Enclosing the natural occupation numbers of thiocyanate

Thiocyanate, NCS⁻, is linear, in the order N–C–S along z. It has N–C = 1.18 Å and C–S = 1.66 Å. Ĥ is the Coulomb Hamiltonian of 16 electrons (14 more are frozen) in 11 orbitals: 6σ² 7σ² 8σ² 9σ² 2π⁴ 3π⁴ of Hartree–Fock (RHF) in aug-cc-pVDZ, and the lowest 3 of the 4 virtual combinations closest to the STO-3G space. Its rounded integrals define a finite-basis problem, not the continuum one. Energies are in mEh, with totals counted from E(RHF) = −489.914 Eh. The Fock levels are 6σ −1006 (55% on N), 7σ −779 (62% on S), 8σ −412 (45% on S), 9σ −335 (56% on N), 2π −302 (46% on C), 3π −141 (76% on S), 4π 524 (54% on C) and 10σ 611 (55% on S). Percentages are uncertified weights of orbitals on atoms and, below, of vectors in excitations i → a of the RHF determinant (only the largest are listed).

ψ is the lowest of 2377 ¹A₁ states (in C₂v), and n₁ ≥ … ≥ n₁₁ are the eigenvalues of its spin-summed one-electron density matrix. Given sharp floors L under its energy and β under the next level, bound them from the energies E and occupations of trial states φ: configuration interaction truncated by excitation rank. Bounds are rounded outwards. Widths are taken from the printed bounds; other table entries, intermediate steps and diagnostics use unrounded values.

As an exception, sums of occupations come from their rounded bounds. The margin (±) from Weyl's inequality is rounded up.

The second ¹A₁ level (83% 3π → 4π), rounded down, is β = 241. A verified Cholesky factorization of Ĥ − β plus a rank-one term proves that only ψ lies below it (this step needs the whole matrix, and is not timed below). A converged Temple bound gives L ≈ −105.2792. By Eckart, the angle between φ and ψ has sin²θ ≤ (E − L)/(β − L). Half of any orbital's occupation is a probability, sin²α, and no measurement separates two states by more than their angle, so α moves by at most θ. By min–max this holds for each n_k.

CISD lies 7.1577 above L, so θ ≤ arcsin √(7.1577/346.279) ≈ 0.1443. Its n₉ = 0.0512 has α = 0.1607, so ψ's lies between 2 sin²(0.1607 − θ) and 2 sin²(0.1607 + θ), in [0.0005, 0.1804]. Its n₈ = 1.9562 has α = 1.4223, so ψ's lies between 2 sin²(1.4223 − θ) and 2 sin²(1.4223 + θ), in [1.833, 2]. Weyl's inequality with the trace distance gives only n₉ = 0.0512 ± 0.288, which does not even prove it positive. The last column divides by the uncertified true n₉ = 0.0628.
φ | dimension | ms to find φ | E − L | θ ≤ | true θ (uncertified) | n₈ of φ | of ψ | n₉ of φ | of ψ | width/n₉
RHF | 1 | <0.1 | 105 | 0.585 | 0.28 | 2 | [1.391, 2] | 0 | [0, 0.609] | 9.7
CISD | 97 | 0.4 | 7.16 | 0.145 | 0.060 | 1.9562 | [1.833, 2] | 0.0512 | [0.0005, 0.1804] | 2.9
CISDT | 449 | 7 | 4.31 | 0.112 | 0.045 | 1.9539 | [1.863, 1.997] | 0.0556 | [0.006, 0.152] | 2.3
CISDTQ | 1281 | 150 | 0.177 | 0.0226 | 0.0077 | 1.9477 | [1.932, 1.962] | 0.0624 | [0.047, 0.080] | 0.53
CISDTQ5 | 2049 | 650 | 0.0302 | 0.00934 | 0.0029 | 1.9474 | [1.941, 1.954] | 0.0627 | [0.056, 0.070] | 0.22

With CISDTQ5's θ ≤ 0.00934:
occupation | φ's natural orbital | in φ | α | in ψ
n₁ | 71% 7σ | 1.9987 | 1.5454 | [1.9975, 1.9995]
n₂ | 81% 6σ | 1.9977 | 1.5369 | [1.9962, 1.9988]
n₃, n₄ | 70% 3π | 1.9923 | 1.5088 | [1.9898, 1.9945]
n₅ | 67% 9σ | 1.9922 | 1.5084 | [1.9897, 1.9944]
n₆ | 53% 8σ | 1.9785 | 1.4668 | [1.9744, 1.9822]
n₇, n₈ | 70% 2π | 1.9474 | 1.4080 | [1.941, 1.954]
n₉, n₁₀ | 100% 4π | 0.0627 | 0.1781 | [0.056, 0.070]
n₁₁ | 100% 10σ | 0.0279 | 0.1183 | [0.0236, 0.0325]

The weak occupations, from n₉ on, add up to [0.135, 0.173], while 16 less the others gives [0.128, 0.181]. Between 0.02 and 1.98, a common rule for choosing active orbitals, lie n₇ to n₁₁, and n₆ remains undecided. Lowering L by 0.1 would widen n₉ to [0.049, 0.077], by 1 to [0.030, 0.107] and by 10 to [0.0001, 0.2309].

Varying N–C, with new orbitals, CISDTQ5 gives:
N–C | E − L | β − L | θ ≤ | n₈ of φ | of ψ | n₉ of φ | of ψ
1.00 Å | 0.0158 | 459 | 0.00586 | 1.9649 (2π) | [1.9617, 1.9680] | 0.0422 (4π) | [0.0388, 0.0457]
1.18 Å | 0.0302 | 346 | 0.00934 | 1.9474 (2π) | [1.941, 1.954] | 0.0627 (4π) | [0.056, 0.070]
1.40 Å | 0.0562 | 248 | 0.0151 | 1.9241 (3π) | [1.912, 1.936] | 0.0911 (4π) | [0.078, 0.105]
1.60 Å | 0.0937 | 181 | 0.0228 | 1.9059 (3π) | [1.885, 1.925] | 0.1147 (4π) | [0.094, 0.137]
1.90 Å | 0.0975 | 113 | 0.0294 | 1.8892 (3π) | [1.860, 1.915] | 0.1408 (4π) | [0.112, 0.173]

So n₉ rises at each step up to 1.40 Å.